Spin conditions in density-matrix bounds: the As atom, (5e, 9o)

H is the Coulomb Hamiltonian of 5 electrons in the 9 natural orbitals of a CASSCF/cc-pVDZ solution, averaged equally over ⁴Au and ²B₃u, with 14 inner orbitals (5 ag, 1 b₁g, 1 b₂g, 1 b₃g, 2 b₁u, 2 b₂u, 2 b₃u) kept full. This finite model is defined by its integrals in double precision, and its lower bounds say nothing about the continuum.

Orbitals (D2h labels; outer means beyond the valence shells):
1 (ag): 4s
2 (b₁u), 3 (b₂u), 4 (b₃u): 4p
5 (b₃g), 6 (ag), 7 (b₁g), 8 (b₂g), 9 (ag): outer d

The determinant Φ with occupations |211100000⟩ and unpaired spins up lies at −2234.1660 hartree. E is H's lowest quartet eigenvalue, in millihartree (mEh) from there, and −E will be called the correlation energy. How much does each way of imposing the spin tighten the lower bound, and can the bounds order the quartet and the doublet of this H?

Energy bounds are rounded outwards (lower ones down, upper ones up). The gaps and percentages that follow come from the printed numbers.

⟨H⟩ is linear in the one- and two-electron density matrices (the moments), so its minimum under conditions that every state obeys is a lower bound, here certified in interval arithmetic. The minimizing moments are called the optimum. With annihilators a, occupations n = a†a and their total N, ⟨B†B⟩ ≥ 0 for any linear combination B of monomials aa (D), a†a† (Q) or a†a (G). For aaa (T1) or a†aa (T2), the three-electron terms cancel in ⟨B†B + BB†⟩ ≥ 0. T2′ is ⟨B†B + CC†⟩ ≥ 0, where C is of type a†aa and B adds single annihilators to it.

Full CI (138 ⁴Au functions) gives a state Ψ with the leading weights |211100000⟩ 0.959, |111101000⟩ 0.0064, |111100001⟩ 0.0063, |110200100⟩ 0.0032, |101200010⟩ 0.0032, |112000100⟩ 0.0032 and occupations 1.963, 0.996, 0.996, 0.996, 0.010, 0.010, 0.010, 0.010, 0.010. Ψ proves E ≤ −53.451 and is numerically exact, so a lower bound's gap to that is its own slack. The lowest doublet (²B₃u, led by |220100000⟩ 0.479, |202100000⟩ 0.479) is at most 11.196 and the lowest sextet (⁶Au, led by |111101000⟩ 0.994, |100111001⟩ 0.0026) is at most 729.6.

With only ⟨X(N − 5)⟩ = 0, for X = 1 or a†a, every spin is admitted. ⟨X(S_z − 3/2)⟩ = 0 admits every S ≥ 3/2. ⟨S²⟩ = 15/4 on spin-averaged moments admits mixtures, such as 5/8 doublet and 3/8 sextet (5/8×3/4 + 3/8×35/4 = 15/4). Those trial states give 5/8×11.196 + 3/8×729.6 ≈ 280.6, which is above E, so this mixture does no harm. One can also fix ⟨S²⟩ together with any S_z of the quartet. In the top component, S_z = 3/2, which is Ψ's and has 4 ↑ and 1 ↓ electrons, ⟨S₋S₊⟩ = 15/4 − 3/2×5/2 = 0, so ⟨XS₊⟩ = 0 as well.

Lower bounds on E, with gaps over the correlation energy (– was not run):
imposed | moments | DQG | DQG+T1 | DQG+T1+T2′ | seconds | ⟨S²⟩ at DQG
no spin | 288 | −77.0 (44%) | −76.3 (43%) | −54.414 (1.8%) | 0.1/0.2/1.4 | 3.46
S², averaged | 288 | −67.61 (26%) | −63.92 (20%) | −54.380 (1.7%) | 0.1/0.2/1.5 | 3.75
S_z = 3/2 alone | 699 | −55.322 (3.5%) | −54.112 (1.2%) | – | 0.4/0.8 | 3.75
S², S_z = 1/2 | 699 | −63.29 (18%) | −60.45 (13%) | – | 0.4/0.7 | 3.75
S², S_z = 3/2, S₊ | 699 | −55.322 (3.5%) | −54.112 (1.2%) | −53.461 (0.019%) | 0.4/0.8/6.1 | 3.75

The top component closes 87% of the averaged DQG gap.

Even in the top component, the DQG optimum violates T1, for example on orbitals 1 [4s], 2, 3, 4 [4p] and 6, 7, 8 [outer d]. Take B₁ = a₈↑a₆↑a₂↓, B₂ = a₇↑a₆↑a₃↓ and B₃ = a₆↑a₄↑a₁↓ (braces are anticommutators).
rounded mean of | Ψ | DQG
{B₁†, B₁} = n₂↓n₆↑n₈↑ + (1−n₂↓)(1−n₆↑)(1−n₈↑) = 1 − n₂↓ − n₆↑ − n₈↑ + n₂↓n₆↑ + n₂↓n₈↑ + n₆↑n₈↑ | 0.9761 | 0.9756
{B₂†, B₂} = n₃↓n₆↑n₇↑ + (1−n₃↓)(1−n₆↑)(1−n₇↑) | 0.9761 | 0.9756
{B₃†, B₃} = n₁↓n₄↑n₆↑ + (1−n₁↓)(1−n₄↑)(1−n₆↑) | 0.0065 | 0.0052
{B₁†, B₂} = [n₆↑ + (1−n₆↑)]a†₂↓a†₈↑a₇↑a₃↓ = a†₂↓a†₈↑a₇↑a₃↓ | 0.0032 | 0.0033
{B₁†, B₃} = −[n₆↑ + (1−n₆↑)]a†₂↓a†₈↑a₄↑a₁↓ = −a†₂↓a†₈↑a₄↑a₁↓ | 0.0555 | 0.0559
{B₂†, B₃} = −[n₆↑ + (1−n₆↑)]a†₃↓a†₇↑a₄↑a₁↓ = −a†₃↓a†₇↑a₄↑a₁↓ | 0.0555 | 0.0559
For B = B₁ + B₂ − 14B₃, the last column gives ⟨B†B + BB†⟩ = 0.9756 + 0.9756 + 196×0.0052 + 2×0.0033 − 28×0.0559 − 28×0.0559 = −0.1534, against 0.1246 in Ψ. Alone, this 3×3 block gives E ≥ −55.269, closing 2.8% of the gap.

There too, the DQG optimum violates T2, for example on orbitals 2, 3 [4p] and 5, 9 [outer d]. Take B₁ = a†₅↓a₉↑a₃↑ and B₂ = a†₅↓a₅↑a₂↑.
rounded mean of | Ψ | DQG
{B₁†, B₁} = n₃↑(1−n₅↓)n₉↑ + (1−n₃↑)n₅↓(1−n₉↑) = n₅↓ − n₃↑n₅↓ + n₃↑n₉↑ − n₅↓n₉↑ | 0.00408 | 0.00323
{B₂†, B₂} = n₂↑n₅↑(1−n₅↓) + (1−n₂↑)(1−n₅↑)n₅↓ | 0.00361 | 0.00251
{B₁†, B₂} = [(1−n₅↓) + n₅↓]a†₃↑a†₉↑a₅↑a₂↑ = a†₃↑a†₉↑a₅↑a₂↑ | −0.00359 | −0.00322
In the last column the cross term's size exceeds the Cauchy–Schwarz limit √(0.00323×0.00251) = 0.00285. For B = B₁ + B₂, ⟨B†B + BB†⟩ = 0.00323 + 0.00251 − 2×0.00322 = −0.00070, against 0.00051 in Ψ. Alone, this 2×2 block gives E ≥ −55.241, closing 4.3% of the gap.

With averaged moments, the DQG optimum violates T1, for example on orbitals 1 [4s], 3, 4 [4p] and 7 [outer d]. Take B₁ = a₄↑a₃↑a₁↓ and B₂ = a₇↑a₃↓a₃↑.
rounded mean of | averaged Ψ | DQG
{B₁†, B₁} = n₁↓n₃↑n₄↑ + (1−n₁↓)(1−n₃↑)(1−n₄↑) = 1 − n₁↓ − n₃↑ − n₄↑ + n₁↓n₃↑ + n₁↓n₄↑ + n₃↑n₄↑ | 0.3243 | 0.3321
{B₂†, B₂} = n₃↑n₃↓n₇↑ + (1−n₃↑)(1−n₃↓)(1−n₇↑) | 0.0095 | −0.0005
{B₁†, B₂} = −[n₃↑ + (1−n₃↑)]a†₁↓a†₄↑a₇↑a₃↓ = −a†₁↓a†₄↑a₇↑a₃↓ | 0.0189 | 0.0228
The last column's −0.0005 for B₂ is already impossible, and the cross term makes it worse. For B = B₁ − 9B₂, ⟨B†B + BB†⟩ = 0.3321 − 81×0.0005 − 18×0.0228 = −0.1188, against 0.7536 in the averaged Ψ.

The doublet is bounded with averaged moments and ⟨S²⟩ = 3/4. With the top component's bounds and the two trial energies, that encloses its height above the quartet.
conditions | doublet ≥ | at least | at most
DQG | −31.0 | −31.0 − (−53.451) = 22.451 | 11.196 − (−55.322) = 66.518
DQG+T1 | −30.6 | −30.6 − (−53.451) = 22.851 | 11.196 − (−54.112) = 65.308
DQG+T1+T2′ | 6.61 | 6.61 − (−53.451) = 60.061 | 11.196 − (−53.461) = 64.657
DQG proves that the quartet is the lower of the two in these orbitals, and the last rung pins the splitting to a width of 4.596, or 7.1% of the trial energies' difference.